23 free fermions in a polyomino of 16 squares

· · · · · A · · · ·
· · · · · B · · · ·
C D E F G H I J K L
· · · M N O · · · ·
· · · P · · · · · ·

A to P are unit squares. Spinless fermions fill the lowest 23 levels λₙ of the continuum −∇² in their union, which has hard walls. Bound each level and the total energy. Which level is sin πx sin πy?

Bounds are rounded outwards (lower ones down, upper ones up). Gaps and percentages come from the printed bounds.

With area 16, the Li–Yau bound on the sum is 2π×23²/16 ≥ 207.7. Cutting the region into rectangles, and freeing each side that isn't entirely wall, lowers every level. A rectangle's levels are π² times the sum of (half-waves/length)² along x and y:

piece | size | hard on | levels/π²
AB | 1×2 | left, right, top | 1 + (1/4)² = 17/16; 1 + (3/4)² = 25/16; too high: 1 + (5/4)² = 41/16
CDE | 3×1 | left, bottom, top | (1/6)² + 1 = 37/36; (1/2)² + 1 = 5/4; (5/6)² + 1 = 61/36; too high: (7/6)² + 1 = 85/36
F | 1×1 | top | 0 + (1/2)² = 1/4; 1 + (1/2)² = 5/4; 0 + (3/2)² = 9/4; too high: 1 + (3/2)² = 13/4
GHNO | 2×2 | bottom | 0 + (1/4)² = 1/16; (1/2)² + (1/4)² = 5/16; 0 + (3/4)² = 9/16; (1/2)² + (3/4)² = 13/16; 1 + (1/4)² = 17/16; 0 + (5/4)² = 25/16; 1 + (3/4)² = 25/16; (1/2)² + (5/4)² = 29/16; too high: (3/2)² + (1/4)² = 37/16
IJKL | 4×1 | right, bottom, top | (1/8)² + 1 = 65/64; (3/8)² + 1 = 73/64; (5/8)² + 1 = 89/64; (7/8)² + 1 = 113/64; too high: (9/8)² + 1 = 145/64
MP | 1×2 | left, bottom | (1/2)² + (1/4)² = 5/16; (1/2)² + (3/4)² = 13/16; (1/2)² + (5/4)² = 29/16; too high: (3/2)² + (1/4)² = 37/16

Hard partitions raise every level:

piece | size | levels/π²
AB | 1×2 | 1 + (1/2)² = 5/4; 1 + 1 = 2; too high: 1 + (3/2)² = 13/4
CDE | 3×1 | (1/3)² + 1 = 10/9; (2/3)² + 1 = 13/9; 1 + 1 = 2; (4/3)² + 1 = 25/9; too high: (5/3)² + 1 = 34/9
FGHMNO | 3×2 | (1/3)² + (1/2)² = 13/36; (2/3)² + (1/2)² = 25/36; (1/3)² + 1 = 10/9; 1 + (1/2)² = 5/4; (2/3)² + 1 = 13/9; 1 + 1 = 2; (4/3)² + (1/2)² = 73/36; (1/3)² + (3/2)² = 85/36; (2/3)² + (3/2)² = 97/36; (4/3)² + 1 = 25/9; (5/3)² + (1/2)² = 109/36; too high: 1 + (3/2)² = 13/4
IJKL | 4×1 | (1/4)² + 1 = 17/16; (1/2)² + 1 = 5/4; (3/4)² + 1 = 25/16; 1 + 1 = 2; (5/4)² + 1 = 41/16; too high: (3/2)² + 1 = 13/4
P | 1×1 | 1 + 1 = 2; too high: 1 + 2² = 5

Crouzeix–Raviart levels μₙ on triangles of diameter at most h give 1/λₙ ≤ 1/μₙ + (0.1893h)² (Liu). This proves λ₂₅ ≥ 29.2, which lets the Lehmann–Goerisch method turn 24 piecewise polynomial Ritz functions into lower bounds. Level by level, there are four lower bounds and two upper ones:

n | ≥ cut | ≥ enclosing 10×5 box | ≥ Liu | ≥ Lehmann | ≤ Ritz | ≤ partitioned
1 | 0.61 | 0.49 | 3.22 | 3.2507 | 3.2508 | 3.57
2 | 2.46 | 0.78 | 5.59 | 5.6770 | 5.6771 | 6.86
3 | 3.08 | 1.28 | 8.58 | 8.7150 | 8.7152 | 10.49
4 | 3.08 | 1.67 | 9.73 | 9.8647 | 9.8649 | 10.97
5 | 5.55 | 1.97 | 10.37 | 10.4670 | 10.4671 | 10.97
6 | 8.01 | 1.97 | 10.41 | 10.5249 | 10.5250 | 12.34
7 | 8.01 | 2.46 | 11.25 | 11.3924 | 11.3925 | 12.34
8 | 10.02 | 2.86 | 11.75 | 11.8857 | 11.8858 | 12.34
9 | 10.14 | 3.15 | 12.15 | 12.2886 | 12.2887 | 14.26
10 | 10.48 | 3.65 | 13.39 | 13.5821 | 13.5823 | 14.26
11 | 10.48 | 3.94 | 13.74 | 13.9265 | 13.9266 | 15.43
12 | 11.25 | 3.94 | 14.78 | 15.0076 | 15.0077 | 19.74
13 | 12.33 | 4.04 | 16.05 | 16.3375 | 16.3377 | 19.74
14 | 12.33 | 4.44 | 16.69 | 16.9869 | 16.9871 | 19.74
15 | 13.72 | 5.13 | 17.10 | 17.4115 | 17.4117 | 19.74
16 | 15.42 | 5.13 | 19.35 | 19.7259 | 19.7261 | 19.74
17 | 15.42 | 5.23 | 19.35 | 19.7391 | 19.7393 | 20.02
18 | 15.42 | 6.02 | 21.58 | 22.0361 | 22.0374 | 23.31
19 | 16.72 | 6.41 | 22.13 | 22.6501 | 22.6510 | 25.30
20 | 17.42 | 6.41 | 22.41 | 22.9325 | 22.9337 | 26.60
21 | 17.88 | 6.71 | 23.63 | 24.2062 | 24.2082 | 27.42
22 | 17.88 | 6.71 | 24.99 | 25.6148 | 25.6185 | 27.42
23 | 22.20 | 7.10 | 26.37 | 27.0488 | 27.0578 | 29.89

Below, bracketing sums the cut and partitioned columns, and the finer Liu row and the last row sum theirs. The other rows are separate runs. Rows with a polynomial degree use Lehmann–Goerisch and Ritz, on meshes that are plain or graded towards the re-entrant corners. Liu's totals are compared with the last upper bound.

method | size | total ≥ | total ≤ | gap/upper | time
bracketing | 6 and 5 pieces | 259 | 403 | 36% | –
Liu, h = 0.50 | 354 edges | 281.0 | – | 22% | 50 ms
Liu, h = 0.13 | 6024 edges | 354.6 | – | 1.9% | 0.8 s
degree 2 | 99 functions | no bound, as Ritz value 24 is 33.49 | 401.4 | – | 7 ms
degree 3 | 244 functions | 342 | 365 | 6.3% | 30 ms
degree 3, graded | 754 functions | 350 | 363 | 3.6% | 80 ms
degree 5, graded | 3626 functions | 361.271 | 361.293 | 0.0061% | 0.4 s

The function sin πx sin πy vanishes on every grid line, so 2π² = 19.739… is an exact level. Only the enclosure of λ₁₇ contains it, so it is that level, and simple. It has 16 nodal domains, where Courant's theorem allows 17.